Casimir inequalities for the spin-1 Heisenberg chain with pendant triangles

Each cell n ∈ ℤ has spins aₙ, bₙ and cₙ of length 1 (ħ = 1), and

H = Σₙ [aₙ·aₙ₊₁ + aₙ·bₙ + aₙ·cₙ + bₙ·cₙ].

Bound the ground-state energy per cell, e, in exact rationals by adding angular momenta.

Bounds and percentage ranges are rounded outwards (lower ends down, upper ends up). The gap and percentages come from the printed bounds.

Averaged over n, let x = ⟨aₙ·aₙ₊₁⟩, y = ⟨aₙ·bₙ + aₙ·cₙ⟩/2 and z = ⟨bₙ·cₙ⟩, so that e = x + 2y + z. A block here is two groups of spins, with one coupling inside each and one between them. The pairs in a group of total length A add up to [A(A + 1) − Σs(s + 1)]/2, and groups of lengths A ≥ B have a scalar product in [−B(A + 1), AB]. A block's lowest level, averaged over its images under the lattice's symmetries, is a linear inequality on the means, and a linear program combines these.

Single bonds give x ≥ −2, y ≥ −2 and z ≥ −2, so e ≥ −2 − 4 − 2 = −8.

Blocks of three spins:
- a₂·(a₁ + a₃) ≥ −1×(2 + 1), so x ≥ −3/2 (the last optimum had −2).
- (a₁ + b₁ + c₁)² ≥ 0 puts its three pairs' sum at or above (0 − 3×2)/2, so 2y + z ≥ −3 (was −6).
Then e = x + (2y + z) ≥ −3/2 − 3 = −9/2 = −4.5. An optimal point is x = −3/2, y = −1, z = −1. Such blocks of four, five or six gain nothing in x, y and z alone.

Bring in the uncoupled p = ⟨aₙ·bₙ₊₁ + aₙ·cₙ₊₁ + bₙ·aₙ₊₁ + cₙ·aₙ₊₁⟩/4, which must cancel in the end:
- With b₁ + c₁ + a₂ of length 0, 1, 2 or 3, 2 a₁·(b₁ + c₁ + a₂) + b₁·c₁ + b₁·a₂ + c₁·a₂ is at least 0 − 3 = −3, −4 − 2 = −6, −6 + 0 = −6 or −8 + 3 = −5, so 2x + 4y + z + 2p ≥ −6.
- With b₁ + c₁ of length 0, 1 or 2, −a₂·(b₁ + c₁) + b₁·c₁ is at least 0 − 2 = −2, −1 − 1 = −2 or −2 + 1 = −1, so z − 2p ≥ −2.
Then e = (1/2)(2x + 4y + z + 2p) + (1/2)(z − 2p) ≥ −3 − 1 = −4. An optimal point is x = −3/2, y = −5/8, z = −5/4, p = 3/8.

All two-group blocks of up to six among seven consecutive spins (ordered a₁, b₁, c₁, a₂, …), with 10 unknowns, stay at −4. The uncoupled p was picked with hindsight, by trying subsets of the means in this program's certificate.

From above, take products of blocks in which two groups at full length are coupled to their least total spin. The projection theorem gives the moments, and a bond between blocks has their product. Periods of 1, 2 and 3 cells were searched.
- Single spins, repeated every two cells: point a₁, c₁, b₂, c₂ up and b₁, a₂ down. Then x = −1, y = (−3×1 + 1)/4 = −1/2 and z = (−1 + 1)/2 = 0, so e ≤ −2.
- Pairs, repeated every two cells: couple b₁ with c₁ to a singlet, so that ⟨b₁·c₁⟩ = −2; likewise b₂ with c₂; point a₁ up and a₂ down. Then x = −1, y = 0 and z = −2, so e ≤ −3.
- Up to five spins: nothing lower was found.

Numerically, locally translation-invariant density matrices on 7 spins certify e ≥ −3.730 (0.6 s for the best cluster tried), and a matrix-product state of bond dimension 32 certifies e ≤ −3.614 (4 s). The gap between the rational bounds −4 and −3 is 1.00, about 28% of |e| ≈ 3.614. By the numerical bounds, the rational lower bound's own error is 27 to 39% of that gap.

The matrix-product state has x = −1.037, y = −0.789, z = −1.000 and p = 0.423 (uncertified). Its excess over −4, which includes its own error, is the sum of each inequality's slack times its multiplier:

inequality | slack | multiplier | product
2x + 4y + z + 2p ≥ −6 | 0.616 | 1/2 | 0.308
z − 2p ≥ −2 | 0.154 | 1/2 | 0.077

These products, from the rounded means, add up to 0.385.

With coupling J on the z bonds, e = x + 2y + Jz. Keep to coupled pairs. Other blocks then matter too:
- With b₁ + c₁ of length 0, 1 or 2, 2 a₁·(b₁ + c₁) + b₁·c₁ is at least 0 − 2 = −2, −4 − 1 = −5 or −6 + 1 = −5, so 4y + z ≥ −5.
- a₂·(a₁ + b₂ + c₂ + a₃) ≥ −1×(4 + 1), so x + y ≥ −5/2.
- a₁·(b₁ + c₁ + a₂) ≥ −1×(3 + 1), so x + 2y ≥ −4.
- With b₁ + c₁ of length 0, 1 or 2, a₁·(b₁ + c₁) + 2 b₁·c₁ is at least 0 − 4 = −4, −2 − 2 = −4 or −3 + 2 = −1, so y + z ≥ −2.

J | optimal x, y, z | e ≥
0 to 1/4 | −1, −3/2, 1 | −4 + J
1/4 to 2 | −3/2, −1, −1 | −7/2 − J
2 to 4 | −3/2, 0, −2 | −3/2 − 2J